Building the Kantorovich potential of three electrons on 11 sites of a honeycomb lattice

A finite lattice model has three electrons, at most one per site. Along two unit vectors at 60°, the sites are A (4,0), B (1,1), C (2,1), D (4,1), E (3,2), F (0,3), G (1,3), H (3,3), J (1,4), K (2,4), L (0,5):

       A
  B C   D
       E
  F G   H
     J K
    L

The Coulomb pair energy 60/r is rounded to w = 60, 35, 30, 23, 20, 17, 17, 15, 13 at squared distances r² = 1, 3, 4, 7, 9, 12, 13, 16, 21. The mean occupations are ρ = A 0.4, B 0.3, C 0.1, D 0.3, E 0.2, F 0.3, G 0.4, H 0.2, J 0.2, K 0.3, L 0.3. A plan is a mixture of configurations (lists of occupied sites) with these means, and V is the least mean repulsion of any plan. No quantum state with these occupations has less.

The pair energies are
   B  C  D  E  F  G  H  J  K  L
A 23 35 60 35 17 20 23 17 17 13
B    60 20 23 35 30 17 20 17 17
C       30 35 30 35 23 23 20 17
D          60 17 23 35 20 23 15
E             23 35 60 30 35 20
F                60 20 35 23 30
G                   30 60 35 35
H                      35 60 23
J                         60 60
K                            35

Given any potential u on the sites, call a configuration's repulsion minus its sum of u its net energy. If c is the lowest of the 165 net energies, averaging gives V ≥ c + Σ u_i ρ_i. Start from the Hartree potential Σ_{j≠i} w_ij ρ_j, rounded: u = A 66, B 66, C 91, D 82, E 98, F 81, G 91, H 89, J 105, K 83, L 71. The lowest is CEJ, with c = 88 − 91 − 98 − 105 = −206, so V ≥ −206 + 245.2 = 39.2.

If every lowest configuration has at most k electrons in a set S, but ρ(S) > k, raising u on S by δ gains δ(ρ(S) − k), until a fuller configuration ties. Each step scans many sets for an S with a large gain. It lists the configurations that are lowest, then one that ties with them soonest and its present net energy. A site written twice counts double, and is raised by 2δ.
1. S = ABFGKL has ρ = 2 but gets none from CEJ. BEJ has 1 there, at 73 − 66 − 98 − 105 = −196, so δ = 10. Now u = (76, 76, 91, 82, 98, 91, 101, 89, 105, 93, 81), c = −206, V ≥ 59.2.
2. S = ABCGL has ρ = 1.5 but gets at most 1 from BEJ, CEJ, DFJ, EFJ. AGK has 2 there, at 72 − 76 − 101 − 93 = −198, so δ = 8. Now u = (84, 84, 99, 82, 98, 91, 109, 89, 105, 93, 89), c = −214, V ≥ 63.2.
3. S = DEFGH has ρ = 1.4 but gets 1 from AGK, AGL, BEJ, CEJ, CEL, CHL. AGH has 2 there, at 73 − 84 − 109 − 89 = −209, so δ = 5. Now u = (84, 84, 99, 87, 103, 96, 114, 94, 105, 93, 89), c = −219, V ≥ 65.2.
4. S = BDFHK has ρ = 1.4 but gets at most 1 from AGH, AGK, AGL, BEJ, CEJ, CEL, CGH, CHL. AFK has 2 there, at 57 − 84 − 96 − 93 = −216, so δ = 3. Now u = (84, 87, 99, 90, 103, 99, 114, 97, 105, 96, 89), c = −222, V ≥ 66.4.
5. S = ABCDEFGL has ρ = 2.3 but gets 2 from AFK, AGH, AGK, BDJ, BEJ, CFH, CGH, CHL, DFJ, DFK. DGL has 3 there, at 73 − 90 − 114 − 89 = −220, so δ = 2. Now u = (86, 89, 101, 92, 105, 101, 116, 97, 105, 96, 91), c = −226, V ≥ 67.
6. S = ABBCFGL has ρ = 2.1 but gets at most 2 from AFK, AGH, AGK, BDJ, BEJ, CFH, CGH, CHL, DFJ, DFK, DGL. AGL has 3 there, at 68 − 86 − 116 − 91 = −225, so δ = 1. Now u = (87, 91, 102, 92, 105, 102, 117, 97, 105, 96, 92), c = −228, V ≥ 67.1.

The lowest configurations can now be mixed into ρ, and such a plan attains the bound:
probability | configuration | repulsion | sum of u
0.2 | AFK | 17 + 17 + 23 = 57 | 285
0.2 | DGL | 23 + 15 + 35 = 73 | 301
0.1 | AGH | 20 + 23 + 30 = 73 | 301
0.1 | AGK | 20 + 17 + 35 = 72 | 300
0.1 | BDJ | 20 + 20 + 20 = 60 | 288
0.1 | BEJ | 23 + 20 + 30 = 73 | 301
0.1 | BEL | 23 + 17 + 20 = 60 | 288
0.1 | CFH | 30 + 23 + 20 = 73 | 301
Hence V = 0.2·57 + 0.2·73 + 0.1·73 + 0.1·72 + 0.1·60 + 0.1·73 + 0.1·60 + 0.1·73 = 67.1, which is 55.33 below the mean field, Σ_{i<j} w_ij ρ_i ρ_j = 122.43. Relative to that 55.33, the gap was 50% initially, 14% after step 1, 3.4% after step 3 and 0.18% after step 5.

Other starting points would have given:
trial potential | u, rounded | lowest | V ≥ | gap
zero | 0, 0, 0, 0, 0, 0, 0, 0, 0, 0, 0 | BDL | 52 | 27%
the Fermi–Amaldi potential, 2/3 of Σ_{j≠i} w_ij ρ_j | 44, 44, 61, 54, 65, 54, 61, 59, 70, 55, 47 | CDJ | 51.1 | 29%
the potential of ρ less the one unit of charge nearest the site (its own first) | 37, 40, 52, 42, 57, 46, 58, 49, 57, 49, 41 | BEJ | 60.2 | 12%